Two-electron density-matrix bounds for isocyanosilylene (HSiNC), (10e, 9o)

The model geometry is planar Cs, with these bond lengths in Å: Si–N 1.77; C–N 1.18; Si–H 1.44. Angles: Si–N–C 180°, H–Si–N 99°. H is the Coulomb Hamiltonian of 10 electrons in the 9 natural orbitals of a ¹A′ CASSCF/cc-pVDZ solution, with 9 inner orbitals (8 a′, 1 a″) kept full. This finite model is defined by its integrals in double precision, and its lower bounds say nothing about the continuum.

Orbitals (Cs labels; main atomic weights):
1 (a′): σ(Si–H); C 2s 40%, H 1s 20%, C 2p 19%
2 (a′): σ(Si–H); H 1s 33%, C 2s 25%, Si 3p 17%
3 (a″): π(C–N); N 2p 67%, C 2p 28%
4 (a′): in-plane π(C–N); N 2p 64%, C 2p 30%
5 (a′): on Si; Si 3s 53%, Si 3p 40%
6 (a″): Si 3pπ
7 (a′): in-plane π*(C–N); C 2p 66%, N 2p 32%
8 (a″): π*(C–N); C 2p 66%, N 2p 31%
9 (a′): σ*(Si–H); Si 3p 41%, H 1s 41%

The determinant Φ with occupations |222220000⟩ lies at −381.7735 hartree. E is H's lowest singlet eigenvalue, in millihartree (mEh) from there, and −E will be called the correlation energy. How closely does each positivity condition bound E, and what does it forbid?

Energy bounds are rounded outwards (lower ones down, upper ones up). The gaps and percentages that follow come from the printed numbers, and are rounded down where marked ≥.

⟨H⟩ is linear in the one- and two-electron density matrices (the moments), so its minimum under conditions that every state obeys is a lower bound, here certified in interval arithmetic. The minimizing moments are called the optimum. With annihilators a, occupations n = a†a and their total N, ⟨B†B⟩ ≥ 0 for any linear combination B of monomials aa (D), a†a† (Q) or a†a (G). For aaa (T1) or a†aa (T2), the three-electron terms cancel in ⟨B†B + BB†⟩ ≥ 0. The moments are spin-invariant, and obey the sum rules ⟨X(N − 10)⟩ = ⟨XS_z⟩ = 0 for X = 1 or a†a. So the 10 electrons form 15 singlet and 30 triplet pairs, and the 8 holes 10 and 18. The 918 distinct moments fill blocks of these sizes.
operators | A′ | A″
D, Q, spin 0 | 27 | 18
D, Q, spin 1 | 18 | 18
G, spin 0 | 45 | 36
G, spin 1 | 45 | 36
T1, spin 1/2 | 124 | 116
T1, spin 3/2 | 38 | 46
T2, spin 1/2 | 378 | 351
T2, spin 3/2 | 162 | 162

H couples Φ by V = 92 mEh to a function with occupations |222202000⟩ that lies Δ = 413 above it, so those two alone reach about Δ/2 − √(V² + Δ²/4) = −20. Full CI (2,688 ¹A′ functions) gives a state Ψ with the leading weights |222220000⟩ 0.896, |222202000⟩ 0.039, |221120110⟩ 0.017, |222020200⟩ 0.012, |220220020⟩ 0.010, |112220002⟩ 0.0028 and occupations 1.985, 1.984, 1.955, 1.950, 1.908, 0.089, 0.058, 0.053, 0.018. Ψ proves E ≤ −107.533 and is numerically exact, so a lower bound's gap to that is its own slack. Among cheaper upper bounds, CISD (121 functions) gives −98.5, CISDT (541 functions) gives −100.8 and CISDTQ (1,401 functions) gives −107.21.

In the ladder, Pauli caps each spin orbital at one electron. An eigenvalue is the least value of a condition's mean square over B with coefficients of norm 1, and the last column has those below −10⁻⁵ of the next two conditions, at each optimum.
conditions | E ≥ | gap | gap over −E | seconds | eigenvalues
D | −5609 | 5501.467 | 5116% | 0.4 | Q −4.0, G −20
D+Pauli | −4096 | 3988.467 | 3709% | 0.4 | Q −1.0, G −7.2
DQ | −1193 | 1085.467 | 1009% | 0.4 | G −3.0, T1 −0.50
DG | −135.9 | 28.367 | 26% | 0.5 | Q −0.047, T1 −0.046
DQG | −118.91 | 11.377 | 11% | 0.6 | T1 −0.015, T2 −0.028
DQG+T1 | −111.80 | 4.267 | 4.0% | 1.4 | T2 −0.0077
DQG+T2 | −108.164 | 0.631 | 0.59% | 11 | T1 −0.00002
DQG+T1+T2 | −108.163 | 0.630 | 0.59% | 12 | –

D alone lets orbital 1 [σ(Si–H)] hold 4.82 electrons, and Pauli closes 28% of the D gap.

The D+Pauli optimum violates Q, for example on orbitals 1, 2 [σ(Si–H)]. Take B₁ = a†₁↑a†₁↓ and B₂ = a†₂↑a†₂↓.
rounded mean of | Ψ | D+Pauli
B₁†B₁ = (1−n₁↑)(1−n₁↓) = 1 − n₁↑ − n₁↓ + n₁↑n₁↓ | 0.004 | 0.179
B₂†B₂ = (1−n₂↑)(1−n₂↓) = 1 − n₂↑ − n₂↓ + n₂↑n₂↓ | 0.004 | 0.062
B₁†B₂ = a₁↓a₁↑a†₂↑a†₂↓ = a†₂↑a†₂↓a₁↓a₁↑ | 0.004 | −1.112
In the last column the cross term's size exceeds the Cauchy–Schwarz limit √(0.179×0.062) = 0.105. For B = B₁ + B₂, ⟨B†B⟩ = 0.179 + 0.062 − 2×1.112 = −1.983, against 0.016 in Ψ. In all, Q closes 73% of the D+Pauli gap. Imposing this 2×2 block alone gives E ≥ −3828, or 9.2% of the gain from Q. All of Q on these 2 orbitals gives E ≥ −3570, or 18% of that gain.

The DQ optimum violates G, for example on orbitals 4 [in-plane π(C–N)] and 9 [σ*(Si–H)]. For B = a†₄↑a₉↓, B†B = (1−n₄↑)n₉↓ = n₉↓ − n₄↑n₉↓ has the rounded mean 0.000 in Ψ, but −1.152 in that optimum. In all, G closes 99% of the DQ gap. Imposing this inequality alone gives E ≥ −1191, or 0.2% of the gain from G. All of G on these 2 orbitals gives E ≥ −1189, or 0.4% of that gain.

The DG optimum violates Q, for example on orbitals 3 [π(C–N)] and 8 [π*(C–N)]. Take B₁ = a†₈↑a†₈↓ and B₂ = a†₃↑a†₃↓.
rounded mean of | Ψ | DG
B₁†B₁ = (1−n₈↑)(1−n₈↓) = 1 − n₈↑ − n₈↓ + n₈↑n₈↓ | 0.963 | 0.956
B₂†B₂ = (1−n₃↑)(1−n₃↓) = 1 − n₃↑ − n₃↓ + n₃↑n₃↓ | 0.012 | 0.014
B₁†B₂ = a₈↓a₈↑a†₃↑a†₃↓ = a†₃↑a†₃↓a₈↓a₈↑ | −0.103 | −0.139
In the last column the cross term's size exceeds the Cauchy–Schwarz limit √(0.956×0.014) = 0.116. For B = B₁ + 6B₂, ⟨B†B⟩ = 0.956 + 36×0.014 − 12×0.139 = −0.208, against 0.159 in Ψ. In all, Q closes 60% of the DG gap. Imposing this 2×2 block alone gains next to nothing. All of Q on these 2 orbitals gives E ≥ −135.7, or 1.2% of the gain from Q.

The DQG optimum violates T1, for example on orbitals 3 [π(C–N)], 5 [on Si] and 6 [Si 3pπ]. Take B₁ = a₅↓a₅↑a₃↑ and B₂ = a₆↓a₆↑a₃↑ (braces are anticommutators).
rounded mean of | Ψ | DQG
{B₁†, B₁} = n₃↑n₅↑n₅↓ + (1−n₃↑)(1−n₅↑)(1−n₅↓) = 1 − n₃↑ − n₅↑ − n₅↓ + n₃↑n₅↑ + n₃↑n₅↓ + n₅↑n₅↓ | 0.931 | 0.952
{B₂†, B₂} = n₃↑n₆↑n₆↓ + (1−n₃↑)(1−n₆↑)(1−n₆↓) | 0.063 | 0.032
{B₁†, B₂} = [n₃↑ + (1−n₃↑)]a†₅↑a†₅↓a₆↓a₆↑ = a†₅↑a†₅↓a₆↓a₆↑ | −0.198 | −0.200
In the last column the cross term's size exceeds the Cauchy–Schwarz limit √(0.952×0.032) = 0.175. For B = B₁ + 4B₂, ⟨B†B + BB†⟩ = 0.952 + 16×0.032 − 8×0.200 = −0.136, against 0.355 in Ψ. In all, T1 closes 62% of the DQG gap. Imposing this 2×2 block alone gives E ≥ −118.85, or 0.8% of the gain from T1. All of T1 on these 3 orbitals gives E ≥ −118.80, or 1.5% of that gain.

The DQG optimum violates T2, for example on orbitals 3 [π(C–N)], 5 [on Si] and 6 [Si 3pπ]. Take B₁ = a†₆↓a₅↑a₃↑ and B₂ = a†₅↓a₆↑a₃↑.
rounded mean of | Ψ | DQG
{B₁†, B₁} = n₃↑n₅↑(1−n₆↓) + (1−n₃↑)(1−n₅↑)n₆↓ = n₆↓ + n₃↑n₅↑ − n₃↑n₆↓ − n₅↑n₆↓ | 0.933 | 0.951
{B₂†, B₂} = n₃↑(1−n₅↓)n₆↑ + (1−n₃↑)n₅↓(1−n₆↑) | 0.062 | 0.035
{B₁†, B₂} = −[n₃↑ + (1−n₃↑)]a†₅↑a†₅↓a₆↓a₆↑ = −a†₅↑a†₅↓a₆↓a₆↑ | 0.198 | 0.200
In the last column the cross term's size exceeds the Cauchy–Schwarz limit √(0.951×0.035) = 0.182. For B = B₁ − 4B₂, ⟨B†B + BB†⟩ = 0.951 + 16×0.035 − 8×0.200 = −0.089, against 0.341 in Ψ. In all, T2 closes 94% of the DQG gap. Imposing this 2×2 block alone gives E ≥ −118.88, or 0.3% of the gain from T2. All of T2 on these 3 orbitals gives E ≥ −118.81, or 0.9% of that gain.

The DQG+T1 optimum violates T2, for example on orbitals 3 [π(C–N)], 6 [Si 3pπ], 7 [in-plane π*(C–N)] and 8 [π*(C–N)]. Take B₁ = a†₇↓a₇↑a₃↑, B₂ = a†₆↓a₈↑a₃↑ and B₃ = a†₈↓a₈↑a₃↑.
rounded mean of | Ψ | DQG+T1
{B₁†, B₁} = n₃↑n₇↑(1−n₇↓) + (1−n₃↑)(1−n₇↑)n₇↓ = n₇↓ + n₃↑n₇↑ − n₃↑n₇↓ − n₇↑n₇↓ | 0.01296 | 0.01406
{B₂†, B₂} = n₃↑(1−n₆↓)n₈↑ + (1−n₃↑)n₆↓(1−n₈↑) | 0.00430 | 0.00333
{B₃†, B₃} = n₃↑n₈↑(1−n₈↓) + (1−n₃↑)(1−n₈↑)n₈↓ | 0.00155 | 0.00107
{B₁†, B₂} = −[n₃↑ + (1−n₃↑)]a†₆↓a†₇↑a₈↑a₇↓ = −a†₆↓a†₇↑a₈↑a₇↓ | 0.00034 | 0.00064
{B₁†, B₃} = [n₃↑ + (1−n₃↑)]a†₇↑a†₈↓a₈↑a₇↓ = a†₇↑a†₈↓a₈↑a₇↓ | −0.00312 | −0.00358
{B₂†, B₃} = −[n₃↑n₈↑ − (1−n₃↑)(1−n₈↑)]a†₈↓a₆↓ = (1 − n₃↑ − n₈↑)a†₈↓a₆↓ | 0.00086 | 0.00105
For B = B₁ − B₂ + 3B₃, the last column gives ⟨B†B + BB†⟩ = 0.01406 + 0.00333 + 9×0.00107 − 2×0.00064 − 6×0.00358 − 6×0.00105 = −0.00204, against 0.00665 in Ψ. In all, T2 closes 85% of the DQG+T1 gap. Imposing this 3×3 block alone gains next to nothing. All of T2 on these 4 orbitals gives E ≥ −111.76, or 1.1% of the gain from T2.

The optima's moments, here and above, are uncertified. In this selection, n with no arrow counts both spins, and S is an orbital's spin.
rounded mean of | Ψ | DQG+T1+T2 | DQG+T1 | DQG | DQ
n₁ | 1.985 | 1.984 | 1.983 | 1.976 | 1.001
n₂ | 1.984 | 1.983 | 1.982 | 1.978 | 1.004
n₃ | 1.955 | 1.954 | 1.950 | 1.946 | 1.946
n₄ | 1.950 | 1.949 | 1.946 | 1.943 | 1.034
n₅ | 1.908 | 1.908 | 1.905 | 1.900 | 1.002
n₆ | 0.089 | 0.090 | 0.095 | 0.112 | 1.002
n₇ | 0.058 | 0.060 | 0.064 | 0.066 | 1.000
n₈ | 0.053 | 0.054 | 0.057 | 0.059 | 1.015
n₉ | 0.018 | 0.018 | 0.019 | 0.021 | 0.997
a†₆↑a†₆↓a₅↓a₅↑ | −0.198 | −0.199 | −0.199 | −0.200 | 0.004
a†₇↑a†₇↓a₄↓a₄↑ | −0.110 | −0.111 | −0.115 | −0.118 | 0.016
a†₈↑a†₈↓a₃↓a₃↑ | −0.103 | −0.105 | −0.110 | −0.115 | 0.005
S₃·S₈ | −0.014 | −0.013 | −0.015 | −0.012 | −0.012
S₄·S₇ | −0.013 | −0.013 | −0.014 | −0.011 | 0.020

So −108.163 ≤ E ≤ −107.533. CISD provably holds at least 98.5/118.91 ≥ 82.8% of the correlation energy by DQG, and 98.5/108.163 ≥ 91.0% by DQG+T1+T2.